Energy bounds for the spin-½ Heisenberg chain with bonds from the substitution A → ABB, B → AA

An infinite chain has spins Sₙ of length ½ (ħ = 1). A bond of type A adds Sₙ·Sₙ₊₁ to H, and one of type B adds −Sₙ·Sₙ₊₁. The letters are those of the infinite word that A → ABB, B → AA generates. Bound the ground-state energy per site, e.

Bounds are rounded outwards (lower ones down, upper ones up). Gaps come from the printed bounds.

The word begins ABBAAAAABBABBABBABBABBAA. The letter counts transform by [[1, 2], [2, 0]], with leading eigenvalue (1 + √17)/2, so A and B have frequencies (−3 + √17)/2 and (5 − √17)/2. Counting longer words in the substituted ones gives theirs likewise. Share each term equally among the windows of three spins that hold it. H is the sum of the windows' operators, so e is at least the mean of their lowest levels.

bonds | frequency | operator | lowest level
AA | (−11 + 3√17)/4 | 0.5 S₁·S₂ + 0.5 S₂·S₃ | −0.5
AB | (5 − √17)/4 | 0.5 S₁·S₂ − 0.5 S₂·S₃ | −√3/4 ≈ −0.4330
BA | (5 − √17)/4 | −0.5 S₁·S₂ + 0.5 S₂·S₃ | −√3/4 ≈ −0.4330
BB | (5 − √17)/4 | −0.5 S₁·S₂ − 0.5 S₂·S₃ | −0.25

So e ≥ −0.4159.

On four spins equal shares give −0.4161. Shares may depend on the word, if they still add up along the chain. These optimized and rounded ones do better:

bonds | frequency | operator | lowest level
AAA | (−33 + 9√17)/16 | 0.25 S₁·S₂ + 0.5 S₂·S₃ + 0.25 S₃·S₄ | −0.5
AAB | (−11 + 3√17)/16 | 0.25 S₁·S₂ + 0.75 S₂·S₃ − S₃·S₄ | −0.73815
ABB | (5 − √17)/4 | 0 | 0
BAA | (−11 + 3√17)/16 | −S₁·S₂ + 0.75 S₂·S₃ + 0.25 S₃·S₄ | −0.73815
BAB | (31 − 7√17)/16 | −S₁·S₂ + S₂·S₃ − S₃·S₄ | (1 − 2√7)/4 ≈ −1.07288
BBA | (5 − √17)/4 | 0 | 0

So e ≥ −0.3981.

On five spins equal shares give −0.4001. These optimized and rounded ones do better:

bonds | frequency | operator | lowest level
AAAA | (−11 + 3√17)/8 | 0.2 S₁·S₂ + 0.3 S₂·S₃ + 0.3 S₃·S₄ + 0.2 S₄·S₅ | −0.4692
AAAB | (−11 + 3√17)/16 | 0.2 S₁·S₂ + 0.5 S₂·S₃ + 0.8 S₃·S₄ − 0.9 S₄·S₅ | −0.9384
AABB | (−11 + 3√17)/16 | −0.1 S₄·S₅ | −0.025
ABBA | (5 − √17)/4 | 0 | 0
BAAA | (−11 + 3√17)/16 | −0.9 S₁·S₂ + 0.8 S₂·S₃ + 0.5 S₃·S₄ + 0.2 S₄·S₅ | −0.9384
BABB | (31 − 7√17)/16 | −0.4 S₁·S₂ + 0.5 S₂·S₃ − 0.5 S₃·S₄ − 0.1 S₄·S₅ | −0.5295
BBAA | (−11 + 3√17)/16 | −0.1 S₁·S₂ | −0.025
BBAB | (31 − 7√17)/16 | −0.1 S₁·S₂ − 0.5 S₂·S₃ + 0.5 S₃·S₄ − 0.4 S₄·S₅ | −0.5295

So e ≥ −0.3868.

From above, cut the chain into blocks in symmetrized ground states, so that cut bonds average to zero. For example, open blocks have ground energies −0.750 for A, −0.250 for B, −1.616 for AAA, −1.202 for AAB, −1.105 for ABB and −1.073 for BAB. Optimized cuts give e ≤ −0.292 for blocks of up to 2 spins, −0.334 for 4, −0.348 for 6, −0.355 for 8, −0.359 for 10, −0.362 for 12 and −0.364 for 14. With up to six, the main blocks are ABBAB (27% of the spins), AAAAA (17%) and BAAA (14%). After 7 substitutions A and B become blocks of 803 and 622 spins that tile the chain with the frequencies of A and B. On them, matrix-product states of bond dimension 16 have energies of at most −298.82 and −234.24, so the mean energy over the mean length gives e ≤ −0.3738.

In the optimized lower bounds below, each window may pass to the next any operator on their common spins, which can beat the shares printed above. A gap is the distance to −0.3738, as a fraction of |e| ≈ 0.3738.

spins | words | equal shares | gap | optimized | gap | time
3 | 4 | −0.4159 | 11% | −0.4159 | 11% | 0.1 s
4 | 6 | −0.4161 | 11% | −0.398 | 6.5% | 0.2 s
5 | 8 | −0.4001 | 7.0% | −0.386 | 3.3% | 0.5 s
6 | 10 | −0.398 | 6.5% | −0.3816 | 2.1% | 0.9 s
7 | 12 | −0.393 | 5.1% | −0.3776 | 1.0% | 2 s
8 | 14 | −0.391 | 4.6% | −0.3770 | 0.86% | 7 s

Hence −0.3770 ≤ e ≤ −0.3738. The lower bound comes from the optimized windows of eight spins in this table, by a separate certificate that is not printed.